O(6) quantum rotors on the stacked triangular lattice

Each site of the infinite stacked triangular lattice (triangular layers directly above one another) has a unit vector n with 6 components, whose squared angular momentum L² has levels l(l + 4). A site has 6 in-plane bonds and 2 interlayer bonds.
H = ½ Σ L_i² − 3 Σ_in-plane n_i·n_j − 0.3 Σ_interlayer n_i·n_j.
Bound the ground-state energy per site, e.

Bounds are rounded outwards (lower ones down, upper ones up). Gaps come from the printed bounds.

Write the coupling as −9.3n·γn, where the matrix γ has 5/31 on in-plane bonds and 1/62 on interlayer bonds. Then −1 ≤ γ ≤ 1, and dropping L² gives e ≥ −9.3. Next give each bond the share |γ_ij| of its ends' kinetic energy. Its ground state is rotation invariant, and there it is |γ_ij| times the pendulum L² − 18.6 cos θ, with cos θ = n_i·n_j, which is tridiagonal on the zonal harmonics C_l, since cos θ C_l = ((l + 4)C_(l+1) + l C_(l−1))/(2l + 4). Its off-diagonal entries are negative, so putting any positive numbers in place of the C_l bounds it by the least ratio of a row's value to its C_l. Successive ratios C_l/C_(l−1) = 0.393, 0.285, 0.214, 0.167, 0.165, 1, 1, … give at least −7.316. The shares add up to ½ per site, so e ≥ −3.658.

Completing a square gives L_i² ≥ div F_i − F_i² for any tangent field F_i. For a matrix B = b(γ), let F_i be the part of (Bn)_i tangent to the sphere, and s = n_i·(Bn)_i. Then L_i² ≥ 5(B_ii − s) + s² − (Bn)_i², and s² − 5s ≥ −25/4. What is left of H is a quadratic form in unit vectors, which its extreme eigenvalue bounds, so
e ≥ (5/2) tr b − 25/8 − ½ max(b² + 18.6γ),
with the trace taken per site and the maximum over −1 ≤ γ ≤ 1. Closed walks, with steps u = 5/31 and v = 1/62, give tr γ² = 6u² + 2v² = 301/1922, tr γ³ = 12u³ ≈ 0.0504, tr γ⁴ = 90u⁴ + 72u²v² + 6v⁴ ≈ 0.0614, tr γ⁵ = 360u⁵ + 240u³v² ≈ 0.0396 and tr γ⁶ = 2040u⁶ + 2700u⁴v² + 540u²v⁴ + 20v⁶ ≈ 0.0364, while tr γ = 0.
b = 3.94 − 2.36γ has tr b = 3.94 and b² + 18.6γ = 15.5236 + 0.0032γ + 5.5696γ² ≤ 21.097, so e ≥ −3.824.
b = 4.34 − 2.39γ − 1.31γ² has tr b ≈ 4.13484 and b² + 18.6γ = 18.8356 − 2.1452γ − 5.6587γ² + 6.2618γ³ + 1.7161γ⁴ ≤ 19.01, so e ≥ −2.293.
b = 4.34 − 2.21γ − 1.03γ² − 0.6γ³ has tr b ≈ 4.14848 and b² + 18.6γ = 18.8356 − 0.5828γ − 4.0563γ² − 0.6554γ³ + 3.7129γ⁴ + 1.236γ⁵ + 0.36γ⁶ ≤ 18.857, so e ≥ −2.183.
The spherical model's b = √(18.6 − 18.6γ) has tr b ≥ 4.1873 by Gauss quadrature, so e ≥ −1.957, which is the spin-wave energy less 25/8, but for rounding and the error of that quadrature.

From above, independent rotors with |ψ|² = exp(κ cos θ) have ⟨cos θ⟩ = m(κ) = I₃(κ)/I₂(κ) and energy (5/8)κm − 9.3m². At κ = 5.9, m = 0.6396 and e ≤ −1.445. If |ψ|² is the distribution of the directions of correlated Gaussian vectors, the bound is only −1.331.

The table collects the lower bounds, by the degree of b. Gaps to −1.445 are relative to the best trial state's |e|, 1.445.
method | e ≥ | gap | seconds
single bonds | −3.658 | 153% | –
degree 1 | −3.824 | 165% | 0.007
degree 2 | −2.293 | 59% | 0.009
degree 3 | −2.183 | 51% | 0.009
degree 5 | −2.021 | 40% | 0.02
degree 8 | −1.971 | 36% | 0.1
square root | −1.957 | 35% | 0.2
So −1.957 ≤ e ≤ −1.445. Second-order perturbation theory gives −(3 × 9 + 0.09)/30 ≈ −0.903, above a trial state. Spin waves give −9.3 + 5/2 × 4.188 ≈ 1.17, above a trial state.

With N components, the coupling scaled as N(N − 1), and the better lower bound's gap relative to the size of the upper bound:
N | factor | e ≥ (bonds) | e ≥ (square root) | e ≤ | state | gap
2 | 1/15 | −0.267 | −0.205 | −0.128 | product | 60%
3 | 0.2 | −0.765 | −0.488 | −0.335 | product | 46%
5 | 2/3 | −2.47 | −1.37 | −0.99 | product | 38%
9 | 2.4 | −8.66 | −4.38 | −3.38 | Gaussian | 30%
16 | 8 | −28.47 | −13.70 | −11.87 | Gaussian | 15%
32 | 496/15 | −116.72 | −54.43 | −50.65 | Gaussian | 7.5%